Bazley's bounds for two particles on a sphere, with van der Waals repulsion

Two spin-½ fermions on the surface of a sphere in ℝ³ have H = −½(∇₁² + ∇₂²) + V, with V = 30/r⁶ along the chord r, for unit radius. E is the lowest level of symmetry ³Dᵉ, whose states are functions of r times x₁y₁ − x₂y₂.

Bounds are rounded outwards (lower ones down, upper ones up). Gaps come from the printed numbers.

Write the state as f(r) times the free state with orbital momenta 0 and 2. On f, H = 3 + K + V, and means ⟨…⟩ have the weight r³(4 − r²) on [0, 2]. Here Krᵏ = ¼k(k + 6) rᵏ − k(k + 2) rᵏ⁻², so Kr² = −8 + 4r². ⟨Krᵏ⟩ = 0 gives ⟨r²⟩ = 2, ⟨r⁴⟩ = 24/5, ⟨r⁶⟩ = 64/5, ⟨r⁸⟩ = 256/7 and ⟨r¹⁰⟩ = 768/7.

K has eigenfunctions f₀ = 1 and f₁ = 1 − (1/2)r², at 0 and 4, and ⟨f₁²⟩ = ⟨1 − r² + (1/4)r⁴⟩ = 1 − 2 + 6/5 = 1/5. If P projects on the first n, Schwarz's inequality gives Bazley's V ≥ P(PV⁻¹P)⁻¹P. K plus this smaller operator is an n × n matrix with all other levels untouched, so its levels are lower bounds. V⁻¹ = r⁶/30 needs
⟨f₀|r⁶|f₀⟩ = ⟨r⁶⟩ = 64/5
⟨f₀|r⁶|f₁⟩ = ⟨r⁶ − (1/2)r⁸⟩ = 64/5 − 128/7 = −192/35
⟨f₁|r⁶|f₁⟩ = ⟨r⁶ − r⁸ + (1/4)r¹⁰⟩ = 64/5 − 256/7 + 192/7 = 128/35.
Normalized, V⁻¹ ≈ [[0.4267, −0.4089], [−0.4089, 0.6095]], which is inverted before rounding.
n = 1 gives the level 30/(64/5) ≈ 2.344 < 4, so E − 3 ≥ 2.343.
For n = 2, inverting and adding K gives [[6.5625, 4.4023], [4.4023, 8.5938]], with lowest eigenvalue 7.57815 − √(1.01565² + 4.4023²) ≈ 3.060 < 10, so E − 3 ≥ 3.060.

Against the weight's r³, ⟨r⁻⁶⟩ diverges, so first-order theory gives no upper bound. Here are the bounds on E − 3, with gaps relative to V's shift of this level, about 3.15.
n | lower | below the final upper bound
1 | 2.343 | 26%
2 | 3.060 | 3.0%
4 | 3.139 | 0.46%
8 | 3.15323 | 0.0096%
16 | 3.15353173 | 1.2×10⁻⁵%
32 | 3.15353212151 | 2.2×10⁻⁸%
Inner projections and Rayleigh–Ritz on 24 powers of r, odd ones included and the trial ones starting at r² (0.28 s), give 3.1535321211 ≤ E − 3 ≤ 3.1535321222. Altogether 6.15353212151 ≤ E ≤ 6.1535321222.